Testing 13 moments of five fermion modes

The c are fermion operators, and n = c†c. Does any state have these means?
  (a) ⟨n₂⟩ = 0.5, ⟨n₃⟩ = 0.75, ⟨n₄⟩ = 0.55, ⟨n₁n₃⟩ = 0.5, ⟨n₂n₄⟩ = 0.1, ⟨n₂n₅⟩ = 0.4, ⟨n₄n₅⟩ = 0.1, ⟨c†₂c₄⟩ = 0, ⟨n₂c†₄c₅⟩ = 0.1, ⟨n₅c†₂c₄⟩ = 0.1, ⟨c†₁c†₂c₄c₃⟩ = 0.3, ⟨c†₁c†₂c₅c₃⟩ = 0, ⟨c†₁c†₄c₅c₃⟩ = −0.3
  (b) ⟨n₂⟩ = 0.5, ⟨n₃⟩ = 0.48, ⟨n₄⟩ = 0.18, ⟨n₁n₃⟩ = 0.18, ⟨n₂n₄⟩ = 0.08, ⟨n₂n₅⟩ = 0.08, ⟨n₄n₅⟩ = 0, ⟨c†₂c₄⟩ = −0.18, ⟨n₂c†₄c₅⟩ = 0.08, ⟨n₅c†₂c₄⟩ = 0, ⟨c†₁c†₂c₄c₃⟩ = 0.04, ⟨c†₁c†₂c₅c₃⟩ = 0, ⟨c†₁c†₄c₅c₃⟩ = 0.2
  (c) ⟨n₂⟩ = 0.4, ⟨n₃⟩ = 0.64, ⟨n₄⟩ = 0.8, ⟨n₁n₃⟩ = 0.42, ⟨n₂n₄⟩ = 0.28, ⟨n₂n₅⟩ = 0.18, ⟨n₄n₅⟩ = 0.28, ⟨c†₂c₄⟩ = −0.1, ⟨n₂c†₄c₅⟩ = −0.1, ⟨n₅c†₂c₄⟩ = −0.02, ⟨c†₁c†₂c₄c₃⟩ = −0.12, ⟨c†₁c†₂c₅c₃⟩ = −0.18, ⟨c†₁c†₄c₅c₃⟩ = −0.16
  (d) ⟨n₂⟩ = 0.74, ⟨n₃⟩ = 0.18, ⟨n₄⟩ = 0.5, ⟨n₁n₃⟩ = 0.08, ⟨n₂n₄⟩ = 0.32, ⟨n₂n₅⟩ = 0.08, ⟨n₄n₅⟩ = 0.08, ⟨c†₂c₄⟩ = 0.24, ⟨n₂c†₄c₅⟩ = −0.16, ⟨n₅c†₂c₄⟩ = −0.18, ⟨c†₁c†₂c₄c₃⟩ = −0.16, ⟨c†₁c†₂c₅c₃⟩ = 0, ⟨c†₁c†₄c₅c₃⟩ = −0.1

(a) For A = x₁·c†₁c₃ + x₂·c†₄c₂ + x₃·c†₅c₂ + x₄·c†₅c₄ with real x, every state has ⟨A†A⟩ = xᵀMx ≥ 0 (the G condition). Here Mᵢⱼ is the real part of ⟨Oᵢ†Oⱼ⟩, for the operators O in A. The given means are real, so the adjoint of each operator has the same mean:
  M₁₁ = ⟨n₃⟩ − ⟨n₁n₃⟩; M₁₂ = ⟨c†₁c†₂c₄c₃⟩; M₁₃ = ⟨c†₁c†₂c₅c₃⟩; M₁₄ = ⟨c†₁c†₄c₅c₃⟩
  M₂₂ = ⟨n₂⟩ − ⟨n₂n₄⟩; M₂₃ = −⟨n₂c†₄c₅⟩; M₂₄ = 0
  M₃₃ = ⟨n₂⟩ − ⟨n₂n₅⟩; M₃₄ = ⟨c†₂c₄⟩ − ⟨n₅c†₂c₄⟩
  M₄₄ = ⟨n₄⟩ − ⟨n₄n₅⟩
With the given numbers, M = [[0.25, 0.3, 0, −0.3], [0.3, 0.4, −0.1, 0], [0, −0.1, 0.1, −0.1], [−0.3, 0, −0.1, 0.45]]. No principal 2 × 2 minor is negative. Completing squares,
  20xᵀMx = 2(−x₂ + x₃ − x₄)² + (2/3)(3x₁ + 3x₂ − x₄)² + (1/57)(−12x₁ + 19x₄)² − (67/19)x₁².

The squared forms are independent, so a negative coefficient makes xᵀMx negative for some x, and no state has these means. For example, A = c†₁c₃ − c†₄c₂ + c†₅c₄ demands ⟨n₂⟩ + ⟨n₃⟩ + ⟨n₄⟩ − ⟨n₁n₃⟩ − ⟨n₂n₄⟩ − ⟨n₄n₅⟩ − 2⟨c†₁c†₂c₄c₃⟩ + 2⟨c†₁c†₄c₅c₃⟩ ≥ 0, but 0.5 + 0.75 + 0.55 − 0.5 − 0.1 − 0.1 − 2·0.3 + 2·(−0.3) = −0.1.

(b) With the given numbers, M = [[0.3, 0.04, 0, 0.2], [0.04, 0.42, −0.08, 0], [0, −0.08, 0.42, −0.18], [0.2, 0, −0.18, 0.18]]. Completing squares,
  50xᵀMx = (1/9)(10x₁ − 9x₃ + 9x₄)² + (1/3)(5x₁ − 2x₂ + 6x₃)² + (1/177)(16x₁ + 59x₂)² − (3128/531)x₁².

No state has these means: A = c†₁c₃ − c†₅c₂ − 2c†₅c₄ demands ⟨n₂⟩ + ⟨n₃⟩ + 4⟨n₄⟩ + 4⟨c†₂c₄⟩ − ⟨n₁n₃⟩ − ⟨n₂n₅⟩ − 4⟨n₄n₅⟩ − 4⟨n₅c†₂c₄⟩ − 2⟨c†₁c†₂c₅c₃⟩ − 4⟨c†₁c†₄c₅c₃⟩ ≥ 0, but 0.5 + 0.48 + 4·0.18 + 4·(−0.18) − 0.18 − 0.08 − 4·0.2 = −0.08.

(c) With the given numbers, M = [[0.22, −0.12, −0.18, −0.16], [−0.12, 0.12, 0.1, 0], [−0.18, 0.1, 0.22, −0.08], [−0.16, 0, −0.08, 0.52]]. Completing squares,
  50xᵀMx = (1/6)(−6x₁ + 6x₂ + 5x₃)² + (1/5)(5x₁ − 4x₃ − 8x₄)² + (2/165)(−26x₃ + 33x₄)² − (301/66)x₃².

No state has these means: A = 2c†₁c₃ + c†₄c₂ + 2c†₅c₂ + c†₅c₄ demands 5⟨n₂⟩ + 4⟨n₃⟩ + ⟨n₄⟩ + 4⟨c†₂c₄⟩ − 4⟨n₁n₃⟩ − ⟨n₂n₄⟩ − 4⟨n₂n₅⟩ − ⟨n₄n₅⟩ − 4⟨n₂c†₄c₅⟩ − 4⟨n₅c†₂c₄⟩ + 4⟨c†₁c†₂c₄c₃⟩ + 8⟨c†₁c†₂c₅c₃⟩ + 4⟨c†₁c†₄c₅c₃⟩ ≥ 0, but 5·0.4 + 4·0.64 + 0.8 + 4·(−0.1) − 4·0.42 − 0.28 − 4·0.18 − 0.28 − 4·(−0.1) − 4·(−0.02) + 4·(−0.12) + 8·(−0.18) + 4·(−0.16) = −0.08.

(d) With the given numbers, M = [[0.1, −0.16, 0, −0.1], [−0.16, 0.42, 0.16, 0], [0, 0.16, 0.66, 0.42], [−0.1, 0, 0.42, 0.42]]. Completing squares,
  50xᵀMx = (1/5)(5x₁ − 8x₂ − 5x₄)² + (1/16)(−8x₂ + 21x₃ + 16x₄)² + (1/420)(42x₂ + 185x₃)² − (25553/336)x₃².

No state has these means: A = c†₁c₃ + c†₄c₂ − c†₅c₂ + c†₅c₄ demands 2⟨n₂⟩ + ⟨n₃⟩ + ⟨n₄⟩ − 2⟨c†₂c₄⟩ − ⟨n₁n₃⟩ − ⟨n₂n₄⟩ − ⟨n₂n₅⟩ − ⟨n₄n₅⟩ + 2⟨n₂c†₄c₅⟩ + 2⟨n₅c†₂c₄⟩ + 2⟨c†₁c†₂c₄c₃⟩ − 2⟨c†₁c†₂c₅c₃⟩ + 2⟨c†₁c†₄c₅c₃⟩ ≥ 0, but 2·0.74 + 0.18 + 0.5 − 2·0.24 − 0.08 − 0.32 − 0.08 − 0.08 + 2·(−0.16) + 2·(−0.18) + 2·(−0.16) + 2·(−0.1) = −0.08.